Ising model on the Shastry–Sutherland lattice, with J₁, J₂, W₁, W₂ and h

The infinite Shastry–Sutherland lattice has sites (1,−2), (−2,−1), (2,1), (−1,2), repeated with periods (6,0) and (0,6), with metric R² = x² + y². Each site has a spin σ = ±1, and H = Σ J σᵢσⱼ + Σ W σᵢσⱼσₖ − Σ h σᵢ, counting each pair once, with couplings labelled by symmetry class. W₁ acts on every image of the triangle (2,1), (−1,2), (1,4) (1 per site). W₂ acts on every image of the right triangle (1,−2), (2,1), (−1,2) (2 per site).

class | R² | example | pairs per site
1 | 8 | (4,−1) to (2,1) | 1/2
2 | 10 | (2,1) to (−1,2) | 2

Bound the ground-state energy per site, E₀, for (J₁, J₂, W₁, W₂, h) = (4, −1, −1, 1, 1), (4, 1, −1, 1, 1), (5, 4, 1, −2, 1), (4, 2, 2, −1, 1) and (8, 4, 1, −2, 2).

With spatial averages M = ⟨σ⟩, C = ⟨σᵢσⱼ⟩ and T = ⟨σᵢσⱼσₖ⟩, the energy per site is E = (1/2)J₁C₁ + 2J₂C₂ + W₁T₁ + 2W₂T₂ − hM. An inequality that holds in every state of a small cluster can be averaged over all the cluster's symmetry images. That makes it a linear constraint on these moments in any configuration, periodic or not. Below, a, b, c, … are the values on a cluster's sites, in order, and brackets give the classes of their pairs. Each step adds a constraint that the last optimum violates, and minimizes E again. The steps were picked from a wider search, with the final certificate known.

For (4, −1, −1, 1, 1), E = −M + 2C₁ − 2C₂ − T₁ + 2T₂. Term by term, E ≥ −8 at the moments (M, C₁, C₂, T₁, T₂) = (1, −1, 1, 1, −1).
On the pair a (4,−1), b (2,1) [in class 1], L₁ = ⟨(1−a)(1−b)⟩ = 1 − 2M + C₁ ≥ 0. It was −2 at the last optimum; now linear programming gives E ≥ −7 at (0, −1, 1, 1, −1).
On the triangle a (2,1), b (−1,2), c (1,4) [bc in class 1; ab, ac in 2], ⟨(b+c−a)²⟩ = 3 + 2C₁ − 4C₂ ≥ 1, as the sum is odd, so L₂ = 1 + C₁ − 2C₂ ≥ 0. It was −2; now E ≥ −5 at (0, −1, 0, 1, −1).
On (2,1), (−1,2), (1,4) [bc in 1; ab, ac in 2; abc in T₁], L₃ = ⟨(1−a)(1+b)(1+c)⟩ = 1 + M + C₁ − 2C₂ − T₁ ≥ 0. It was −1; now E ≥ −4 at (1, 1, 1, 1, −1).
On (1,−2), (2,1), (−1,2) [bc in class 2; abc in T₂], ⟨(1−a)(1−b)(1+c) + (1−a)(1+b)(1−c)⟩ = 2 − 2M − 2C₂ + 2T₂, so L₄ = 1 − M − C₂ + T₂ ≥ 0. It was −2, but (1/5, −3/5, −1/5, 1, −1) still reaches −4.
On the square a (1,−2), b (−2,−1), c (2,1), d (−1,2), add these lines, whose means follow the arrows:
  ab + ac + bd + cd → 4C₂
  2(abc + abd + acd + bcd) → 8T₂
Over 2⁴ states the least sum is −4, so L₅ = 1 + C₂ + 2T₂ ≥ 0. It was −6/5; now E ≥ −16/5 at (1/5, −3/5, 1/5, 1/5, −3/5).
The certificate is E + 16/5 = (4/5)L₁ + (1/5)L₂ + L₃ + (2/5)L₄ + (4/5)L₅, in which no term is negative. From above, a search of periodic cells suggests σ = −1 only where 4x + 3y ≡ 1, 2, 7, 10, 14, 17, 22, 23 mod 30 (20-site cell). Per cell 8 of 10 and 16 of 40 pairs are antiparallel, which matches the optimum, so E₀ = −16/5.
Relative to the ordering energy (a uniformly random configuration’s energy minus this one’s), 16/5, the gap went 150%, 119%, 56%, 25%, 25%, 0, and dropping one constraint reopens it to 34% (L₁), 4.2% (L₂), 25% (L₃), 25% (L₄) or 25% (L₅). For general couplings the multipliers are (2J₁ + 4J₂ − 3W₁ − 2W₂ + 3h)/10 on L₁, (3J₁ − 4J₂ + 13W₁ + 2W₂ − 3h)/10 on L₂, −W₁ on L₃, (2W₂ + 2h − 2J₁ − 4J₂ − 2W₁)/5 on L₄ and (J₁ + 2J₂ + W₁ + 4W₂ − h)/5 on L₅. Varying h alone, the proof holds for 0 ≤ h ≤ 5/3.

For (4, 1, −1, 1, 1), E = −M + 2C₁ + 2C₂ − T₁ + 2T₂. With L₁ to L₅, E ≥ −5 at (0, −1, −1, 1, 0).
On the sites of L₂, (a+b+c)² ≥ 1 gives L₆ = 1 + C₁ + 2C₂ ≥ 0. It was −2; now E ≥ −18/5 at (1/5, −3/5, −1/5, 1, −2/5).
On the sites of L₃, L₇ = ⟨(1−a)(1−b)(1−c)⟩ = 1 − 3M + C₁ + 2C₂ − T₁ ≥ 0. It was −8/5; now E ≥ −3 at (0, −1, 0, 0, −1/2).
The certificate is E + 3 = (1/2)L₃ + L₅ + (1/2)L₆ + (1/2)L₇ + (1/2)(1 + C₁). Take σ = −1 only at (1,−8), (4,−7), (1,−2), (−2,−1), (−10,1), (2,1), (−7,2), (−1,2), with periods (6,6), (12,−12) (16-site cell). Per cell 8 of 8 and 16 of 32 pairs are antiparallel, which matches the optimum, so E₀ = −3.
Relative to the ordering energy, 3, the gap went 67%, 20%, 0, and dropping one constraint reopens it to 22% (L₃), 33% (L₅), 33% (L₆) or 20% (L₇). As T₂ = −1/2 + (1/2)L₅ − (1/4)L₆ + (1/4)(1 + C₁), any configuration within ε of E₀ has −1/2 − (1/2)ε ≤ T₂ ≤ −1/2 + (1/2)ε.

For (5, 4, 1, −2, 1), E = −M + (5/2)C₁ + 8C₂ + T₁ − 4T₂. With L₁ to L₇, E ≥ −65/6 at (1/3, 1, −1, −1, 1).
On (2,1), (−1,2) [in class 2], L₈ = ⟨(1−a)(1−b)⟩ = 1 − 2M + C₂ ≥ 0. It was −2/3; now E ≥ −21/2 at (0, 1, −1, −1, 1).
On (2,1), (−1,2), (1,4) [bc in class 1; abc in T₁], ⟨(1−a)(1−b)(1+c) + (1−a)(1+b)(1−c)⟩ = 2 − 2M − 2C₁ + 2T₁, so L₉ = 1 − M − C₁ + T₁ ≥ 0. It was −1; now E ≥ −19/2 at (0, 1, −1, 0, 1).
On the sites of L₄, ⟨(1−a)(1−b)(1−c) + (1−a)(1+b)(1+c)⟩ = 2 − 2M + 2C₂ − 2T₂, so L₁₀ = 1 − M + C₂ − T₂ ≥ 0. It was −1, but (−1, 1, −1, −1, 1) still reaches −19/2.
On the sites of L₃, L₁₁ = ⟨(1+a)(1+b)(1+c)⟩ = 1 + 3M + C₁ + 2C₂ + T₁ ≥ 0. It was −4; now E ≥ −13/2 at (0, −1, 0, 0, 1).
On the sites of L₅, add:
  ab + ac + bd + cd → 4C₂
  −2(abc + abd + acd + bcd) → −8T₂
Over 2⁴ states the least sum is −4, so L₁₂ = 1 + C₂ − 2T₂ ≥ 0. It was −1; now E ≥ −37/6 at (1/3, −1/3, −1/3, −1, 1/3).
On a (1,−2), b (4,−1), c (2,1), d (−1,2), e (1,4), add:
  −(a + d) → −2M
  ab + ac + cd → 3C₂
  be − bd → 0, in a further class 5, with R² = 34
  abc + cde → 2T₁
  −2acd → −2T₂
Over 2⁵ states the least sum is −3, so L₁₃ = 3 − 2M + 3C₂ + 2T₁ − 2T₂ ≥ 0. It was −4/3; now E ≥ −11/2 at (1/5, −3/5, −1/5, −3/5, 2/5).
The certificate is E + 11/2 = (5/2)L₆ + (3/2)L₁₂ + (1/2)L₁₃. Take σ = −1 only where x ≡ 1 mod 2 (4-site cell). Per cell 0 of 2 and 8 of 8 pairs are antiparallel, and the moments are (0, 1, −1, 0, 0), so E₀ = −11/2.
Relative to the ordering energy, 11/2, the gap went 97%, 91%, 73%, 73%, 18%, 12%, 0, and dropping one constraint reopens it to 18% (L₁₂) or 12% (L₁₃). Dropping just L₆ costs nothing.

For (4, 2, 2, −1, 1), E = −M + 2C₁ + 4C₂ + 2T₁ − 2T₂. With L₁ to L₁₃, E ≥ −21/5 at (1/5, −3/5, −1/5, −3/5, 2/5).
On the sites of L₁₃, add:
  −(a + b + d + e) → −4M
  bc + de → 2C₁
  ab + ac + cd + ce → 4C₂
  2be − 2bd → 0, in class 5
  3abc + cde → 4T₁
  −4acd → −4T₂
Over 2⁵ states the least sum is −6, so L₁₄ = 3 − 2M + C₁ + 2C₂ + 2T₁ − 2T₂ ≥ 0. It was −2/5; now E ≥ −27/7 at (1/7, −5/7, −1/7, −3/7, 3/7).
On a (1,−2), b (−2,−1), c (−4,1), d (2,1), e (−1,2), f (1,4), add:
  −3(c + f) → −6M
  3(bc + ef) → 6C₁
  3(ad + ce + df) + 2de + ab → 12C₂
  4cf − 2(ac + bf) → 0, in class 5
  3(bce + def) → 6T₁
  −2abd − 3ade − 5abe − 6bde → −16T₂
Over 2⁶ states the least sum is −14, so L₁₅ = 7 − 3M + 3C₁ + 6C₂ + 3T₁ − 8T₂ ≥ 0. It was −8/7; now E ≥ −19/5 at (1/5, −3/5, −1/5, −3/5, 1/5).
The certificate is E + 19/5 = (4/5)L₆ + (1/4)L₁₁ + (4/5)L₁₄ + (1/20)L₁₅. Take σ = −1 only where 2x − y ≡ 0, 1, 3, 4 mod 10 (20-site cell). Per cell 8 of 10 and 24 of 40 pairs are antiparallel, which matches the optimum, so E₀ = −19/5.
Relative to the ordering energy, 19/5, the gap went 11%, 1.5%, 0, and dropping one constraint reopens it to 11% (L₁₁), 5.3% (L₁₄) or 1.5% (L₁₅). Dropping just L₆ costs nothing. For general couplings the multipliers are (J₁ − 2J₂)/2 on L₁, (7J₂ + 3W₂ + h − J₁ − 2W₁)/5 on L₆, (J₁ − 2J₂ + W₁ − h)/4 on L₁₁, (2J₂ + 3W₁ + 3W₂ + h − J₁)/5 on L₁₄ and (J₁ − 2J₂ − 3W₁ − 8W₂ − h)/20 on L₁₅. Varying h alone, the proof holds for −3 ≤ h ≤ 2. Above 2 the structure is beaten by σ = −1 only where y ≡ 1, 5 mod 9 (12-site cell), with moments (1/3, −1/3, −1/3, −1, −1/3).

For (8, 4, 1, −2, 2), E = −2M + 4C₁ + 8C₂ + T₁ − 4T₂. With L₁ to L₁₅, E ≥ −6 at (0, −1, 0, 0, 1/2).
The certificate is E + 6 = (7/3)L₆ + (1/4)L₇ + (1/3)L₁₂ + (5/12)L₁₅ + (1/6)(1 + C₁). Take σ = −1 only at (4,−7), (5,−4), (1,−2), (−2,−1), (−10,1), (2,1), (−7,2), (1,4), with periods (6,6), (12,−12) (16-site cell). Per cell 8 of 8 and 16 of 32 pairs are antiparallel, which matches the optimum, so E₀ = −6.
Relative to the ordering energy, 6, dropping one constraint reopens the gap to 1.9% (L₇), 5.6% (L₁₂) or 7.1% (L₁₅). Dropping just L₆ costs nothing. The simpler choice of σ = −1 only where y ≡ 1, 5 mod 9 (12-site cell) has moments (1/3, −1/3, −1/3, −1, −1/3), so the certificate's nonzero terms are L₁₂ = 4/3, L₁₅ = 8/3 and 1 + C₁ = 2/3, and it lies (1/3)·(4/3) + (5/12)·(8/3) + (1/6)·(2/3) = 5/3 above the lower bound.

The searches whose results were kept took 0.5 s.